Two qubits with antisymmetric exchange, and two modes with longitudinal and anisotropic coupling

With Pauli matrices X, Y, Z and untruncated oscillators a and b, in units of a's quantum,
H = Z₁ + Z₂ − 0.25(X₁Z₂ − Z₁X₂) + a†a + 0.5b†b + 0.4(Z₁ − Z₂)(a + a†) + [(0.4X₂ + 0.2iY₂)b† + h.c.].
Bound the ground energy E from below, by sums of squares and by constraints on the ground state's moments.

Bounds are rounded outwards (lower ones down, upper ones up). Gaps and percentages come from the printed numbers, unless stated otherwise.

H is real. A Ritz state with up to 8 quanta gives E ≤ −2.23373310, which is S ≈ 0.172 below the uncoupled level at −2.062. Dropping the squares A†A with A = 0.4(Z₁ − Z₂) + a and 0.5A†A with A = 0.8X₂ + 0.4iY₂ + b leaves −0.72 + Z₁ + 1.32Z₂ − 0.25(X₁Z₂ − Z₁X₂) + 0.32Z₁Z₂, so E ≥ −2.7949, a gap of 3.3 S.

Any other squares A†A may be dropped too, if what remains acts on the qubits alone. Letting A combine a, a†, b, b† and qubit operators of the same symmetry gives −2.2900, closing 90% of that gap. Further terms in A, the best pair first, with the runners-up in brackets:
Z₂b and Z₂b†: −2.2596, 95% closed (in their place, the pair with Z₁Z₂b would reach about −2.2611 and that with iY₂b −2.2647).
iY₂a and iY₂a†: −2.2412, 99% closed (in their place, the pair with iZ₁Y₂a would reach about −2.2413 and that with X₂a −2.2423).
Z₁X₂a and Z₁X₂a†: −2.2365, 99.5% closed (in their place, the pair with X₂a would reach about −2.2368 and that with Z₁X₂b −2.2401).
iZ₁Y₂b and iZ₁Y₂b†: −2.23472, 99.8% closed (in their place, the pair with Z₁X₂b would reach about −2.23477 and that with iY₂b −2.23478).

Pruned and rounded, such a certificate is H = R + Σ Qᵢⱼvᵢ†vⱼ, with Q positive semidefinite and given by its lower triangle:
v = (Z₁, X₂, iY₂, Z₂, a, a†, b, b†, Z₂b, Z₂b†),
Q = [0.177; 0.055, 0.31; −0.01, −0.383, 0.531; −0.152, 0.03, −0.073, 0.167; 0.404, 0.04, 0.054, −0.394, 0.992; −0.004, −0.04, 0.054, −0.006, 0, 0.008; −0.008, −0.095, 0.117, −0.02, 0.012, 0.012, 0.032; 0.008, 0.095, −0.117, 0.02, −0.012, −0.012, −0.03, 0.032; 0.024, −0.131, 0.285, 0.005, −0.012, 0.026, 0.03, −0.03, 0.403; −0.024, −0.097, 0.115, −0.005, −0.026, 0.012, 0.03, −0.03, 0.03, 0.033].
Expanding reproduces H's terms with oscillators, for example:
Z₁a: 0.404 − 0.004 = 0.4
Z₂a: −0.394 − 0.006 = −0.4
X₂b: −0.095 + 0.095 + 0.285 + 0.115 = 0.4
iY₂b: 0.131 − 0.097 − 0.117 − 0.117 = −0.2
a†a: 0.992 + 0.008 = 1
b†b: 0.032 + 0.032 + 0.403 + 0.033 = 0.5
b: 0.005 − 0.005 = 0
X₂a: 0.04 − 0.04 = 0
iY₂a: −0.054 + 0.054 = 0
Z₁b: −0.008 + 0.008 = 0
What remains is R = −1.258 + Z₁ + 0.146X₂ + 0.294Z₂ − 0.25X₁Z₂ + 0.14Z₁X₂ + 0.304Z₁Z₂, whose lowest eigenvalue gives E ≥ −2.294. This short version closes 89% of the first gap.

Allowing every A that is linear in the oscillators is the same as minimizing ⟨H⟩ over moments of degree 2 with all ⟨A†A⟩ ≥ 0, and gives −2.23411. An eigenstate also has ⟨[H, O]⟩ = 0, which that optimum violates. Of the most violated cases, these four gain most, with shares from unrounded bounds:
[H, Z₁X₂b] = −0.4Z₁ + 0.2Z₁Z₂ − 0.5Z₁X₂b + 2iZ₁Y₂b − 0.8i(Z₁Y₂ab + Z₁Y₂a†b) − 0.4(Z₁Z₂b² − Z₁Z₂b†b) has the mean −0.0050. Imposed alone, it closes 3.2% of what is left.
[H, X₂b] = −0.4 + 0.2Z₂ − 0.5X₂b + 2iY₂b − 0.5iX₁Y₂b − 0.8i(Y₂ab + Y₂a†b) − 0.4(Z₂b² − Z₂b†b) has the mean 0.0048. Imposed alone, it closes 2.8% of what is left.
[H, iY₂b] = 0.2 − 0.4Z₂ + 2X₂b − 0.5iY₂b − 0.5(X₁X₂b + Z₁Z₂b) − 0.8(X₂ab + X₂a†b + Z₂b² + Z₂b†b) has the mean 0.0060. Imposed alone, it closes 1.8% of what is left.
[H, iZ₁Y₂b] = 0.2Z₁ − 0.4Z₁Z₂ − 0.5Z₂b + 2Z₁X₂b − 0.5iZ₁Y₂b − 0.8(Z₁X₂ab + Z₁X₂a†b + Z₁Z₂b² + Z₁Z₂b†b) has the mean −0.0057. Imposed alone, it closes 1.7% of what is left.
A ground state has ⟨O†[H, O]⟩ ≥ 0 as well, since O cannot lower its energy. The cases that limit the fourth moments are
O = a²: ⟨0.8(Z₁a†²a − Z₂a†²a) + 2a†²a²⟩ ≤ 0.
O = ab: ⟨0.4(X₂a†b†a + Z₁a†b†b − Z₂a†b†b) + 0.2iY₂a†b†a + 1.5a†b†ab⟩ ≤ 0.
O = b²: ⟨0.8X₂b†²b + 0.4iY₂b†²b + b†²b²⟩ ≤ 0.

In the table O runs over the products whose commutator fits the degree, and ⟨Oᵢ†[H, Oⱼ]⟩ is a positive matrix.
constraints | moments | lower bound | gap/S | time
degree 2: squares | 125 | −2.23411 | 0.0022 | 30 ms
and [H, O] | 125 | −2.23390 | 9.7e-4 | 40 ms
and O†[H, O] | 125 | −2.23390 | 9.7e-4 | 0.1 s
degree 4: squares alone | 571 | −2.23411 | 0.0022 | 0.7 s
and O†[H, O] for O = a², ab, b² | 571 | −2.233748 | 8.7e-5 | 0.6 s
and [H, O] | 571 | −2.2337392 | 3.5e-5 | 1 s
and O†[H, O] | 571 | −2.23373312 | 1.2e-7 | 3 s
Squares of degree 4 alone gain nothing, as their quartic terms cannot cancel. The solver's residuals are bounded with the ground state's ‖aᵏψ‖ ≤ 0.8ᵏ and ‖bᵏψ‖ ≤ 1.2ᵏ, which follow from taking those powers for O. Maximizing ⟨H⟩ under the last row's constraints gives E ≤ −2.2337330 with no trial state.

With ⟨H⟩ held below the Ritz bound, the sixth row encloses these moments of the equal mixture of ground states:
moment | first row's optimum (uncertified) | proved
⟨Z₁⟩ | −0.970 | [−0.9705, −0.9704]
⟨Z₂⟩ | −0.807 | [−0.8084, −0.8083]
⟨X₁Z₂⟩ | 0.221 | [0.2210, 0.2211]
⟨Z₁X₂⟩ | −0.384 | [−0.3850, −0.3849]
⟨Z₁a⟩ | −0.073 | [−0.0728, −0.0726]
⟨Z₂a⟩ | −0.008 | [−0.0084, −0.0083]
⟨X₂b⟩ | −0.334 | [−0.3311, −0.3310]
⟨iY₂b⟩ | 0.188 | [0.1880, 0.1882]
⟨a²⟩ | 0.026 | [0.0257, 0.0258]